Exactly solvable pieces for the spin-3/2 Heisenberg model on the triangular lattice with third-neighbour bonds, J = (1, 1/4)

Spins 3/2 sit on the infinite triangular lattice with third-neighbour bonds. Its 2D cell has one site (A), and A(1,0) is A shifted by (1,0) cells. Each cell's six bonds form two symmetry classes:
class 1, J₁ = 1: A–A(1,0), A–A(0,1), A–A(1,−1) (first neighbours, making a connected net)
class 2, J₂ = 1/4: A–A(2,0), A–A(0,2), A–A(2,−2) (third neighbours, making separate nets)
H = Σ J Sᵢ·Sⱼ counts each bond once, with ħ = 1. Bound the ground-state energy per site, e.

Decimal bounds are rounded outwards (lower ones down, upper ones up). Gaps and percentages come from the printed numbers.

Let cₖ be the mean of ⟨S·S⟩ over class k. The classes have 3 and 3 bonds per site, so e = 3c₁ + (3/4)c₂. An operator inequality on a small piece, averaged over its symmetry copies, constrains c₁ and c₂ in any state. Minimizing e under such constraints gives a lower bound. A piece's sites are numbered as listed, and a sum of spins shares its letter with its quantum number.

Single bonds allow −15/4 ≤ c₁, c₂ ≤ 9/4, so e ≥ −225/16, with the optimum c = (−15/4, −15/4).

Stars.
(a) On the six-arm star {A, A(1,0), A(−1,0), A(0,1), A(0,−1), A(1,−1), A(−1,1)}, K = S₂+…+S₇ and T = S₁+K give S₁·K = (1/2)T(T+1) − (1/2)K(K+1) − 15/8, with minimum −15 at (K, T) = (9, 15/2) (next −27/2 at (8, 13/2), then −12 at (7, 11/2)). Its six bonds of class 1 give 6c₁ ≥ −15, which the last optimum's −45/2 violates.
(b) On the twelve-arm star {A, A(1,0), A(−1,0), A(0,1), A(0,−1), A(2,0), A(−2,0), A(1,−1), A(−1,1), A(0,2), A(0,−2), A(2,−2), A(−2,2)}, K = S₂+…+S₁₃ and T = S₁+K give S₁·K = (1/2)T(T+1) − (1/2)K(K+1) − 15/8, with minimum −57/2 at (K, T) = (18, 33/2) (next −27 at (17, 31/2), then −51/2 at (16, 29/2)). Its six class-1 and six class-2 bonds give 6c₁ + 6c₂ ≥ −57/2, which the last optimum's −45 violates.
By (a) and (b), e = (3/8)(6c₁) + (1/8)(6c₁ + 6c₂) ≥ −45/8 − 57/16 = −147/16, now at c = (−5/2, −9/4).

Simplices.
(c) On the triangle {A, A(2,0), A(0,2)}, T = S₁+S₂+S₃ gives S₁·S₂ + S₁·S₃ + S₂·S₃ = (1/2)T(T+1) − 45/8, with minimum −21/4 at T = 1/2 (next −15/4 at 3/2, then −5/4 at 5/2). Its three bonds of class 2 give 3c₂ ≥ −21/4, which the last optimum's −27/4 violates.
(d) The triangle {A, A(1,0), A(0,1)} has the levels of (c). Its three bonds of class 1 give 3c₁ ≥ −21/4, which the last optimum's −15/2 violates.
By (c) and (d), e = (1/4)(3c₂) + (3c₁) ≥ −21/16 − 21/4 = −105/16, now at c = (−7/4, −7/4).

Complete multipartite pieces.
(e) On the square pyramid {A, A(1,0), A(0,−1), A(−1,0), A(0,1)}, K = S₂+S₃, L = S₄+S₅ and T = S₁+K+L give S₁·K + S₁·L + K·L = (1/2)T(T+1) − (1/2)L(L+1) − (1/2)K(K+1) − 15/8, with minimum −27/2 at (K, L, T) = (3, 3, 1/2) (next −12 at (3, 3, 3/2)). Its bonds 1–2, 1–3, 1–4, 1–5, 2–5, 3–4 (class 1) and 2–4, 3–5 (class 2) give 6c₁ + 2c₂ ≥ −27/2, which the last optimum's −14 violates.
(f) The square pyramid {A, A(1,0), A(−1,1), A(−1,0), A(0,1)} has the levels of (e). Its bonds 1–2, 1–3, 1–4, 1–5, 2–5, 3–4, 3–5 (class 1) and 2–4 (class 2) give 7c₁ + c₂ ≥ −27/2, which the last optimum's −14 violates.
By (e) and (f), e = (9/32)(6c₁ + 2c₂) + (3/16)(7c₁ + c₂) ≥ −243/64 − 81/32 = −405/64, now at c = (−27/16, −27/16).

Pieces with weighted inner bonds.
(g) On the three-triangle windmill {A, A(2,0), A(0,2), A(−2,0), A(−2,2), A(0,−2), A(2,−2)}, K = S₂+S₃, L = S₄+S₅, M = S₆+S₇, N = K+L+M and T = S₁+N give 4S₁·N + 3S₆·S₇ + 3S₄·S₅ + 3S₂·S₃ = 2T(T+1) − 2N(N+1) + (3/2)M(M+1) + (3/2)L(L+1) + (3/2)K(K+1) − 165/4, with minimum −195/4 at (K, L, M, N, T) = (1, 1, 1, 3, 3/2), (1, 1, 2, 4, 5/2), (1, 2, 2, 5, 7/2) and (2, 2, 2, 6, 9/2) (next −183/4), up to swapping like groups of sites. Its nine bonds of class 2, counted with their weights, give 33c₂ ≥ −195/4, which the last optimum's −891/16 violates.
(h) On the 7-site piece {A, A(1,0), A(0,−1), A(−1,1), A(−1,0), A(0,1), A(1,−1)}, K = S₂+S₃+S₄, L = S₅+S₆+S₇, M = K+L and T = S₁+M give 10S₁·M + 3K·L = 5T(T+1) − (7/2)M(M+1) − (3/2)L(L+1) − (3/2)K(K+1) − 75/4, with minimum −477/4 at (K, L, M, T) = (9/2, 9/2, 4, 5/2) and (9/2, 9/2, 5, 7/2) (next −465/4 at (9/2, 9/2, 3, 3/2) and (9/2, 9/2, 6, 9/2)). Its twelve class-1 and three class-2 bonds, counted with their weights, give 78c₁ + 9c₂ ≥ −477/4, which the last optimum's −2349/16 violates.
By (g) and (h), e = (7/572)(33c₂) + (1/26)(78c₁ + 9c₂) ≥ −105/176 − 477/104 = −11859/2288, now at c = (−777/572, −65/44).

Trial states give upper bounds.
Point the spins in a plane, and turn them by 120° and 240° per cell along the two axes. Then c₁ = (9/4)cos 120° and c₂ = (9/4)cos 120°, so e ≤ −135/32 = −4.21875.

Each row keeps the pieces above it, except in the last column. Gaps run from the exact fractions above to the −135/32 of the coplanar state, relative to its magnitude.
pieces added | inequalities kept for these pieces (the strongest for each left side) | e ≥ | gap | e ≥ from these and single bonds
single bonds | 4 | −14.0625 | 233% | −14.0625
stars | 7 | −9.1875 | 118% | −9.1875
simplices | 3 | −6.5625 | 56% | −6.5625
complete multipartite pieces | 11 | −6.3282 | 50% | −6.3282
pieces with weighted inner bonds | 243 | −5.1832 | 23% | −5.1832
Of the inequalities kept in all rows together, 256 aren't printed above, as no bound in the table needs them.

So −5.1832 ≤ e ≤ −4.2187. The coplanar state, with c = (−9/8, −9/8), leaves slack 93/8 in (g) and 171/8 in (h). Multiplied by 7/572 and 1/26, that is 15% and 85% of the gap of 4413/4576. With e ≤ −135/32, the inequalities above force −1.634 ≤ c₁ ≤ −1.036; −1.478 ≤ c₂ ≤ 0.911.

Varying J₂ alone also uses:
  33c₁ ≥ −195/4, from weights 4 (1–2, 1–3, 1–4, 1–5, 1–6, 1–7) and 3 (2–3, 4–5, 6–7) on the three-triangle windmill {A, A(1,0), A(0,1), A(−1,0), A(−1,1), A(0,−1), A(1,−1)}
The bound is then a broken line:
J₂ | optimal c | e ≥
0 to 3/26 | (−65/44, −59/132) | −195/44 − (59/44)J₂
3/26 to 2 | (−777/572, −65/44) | −2331/572 − (195/44)J₂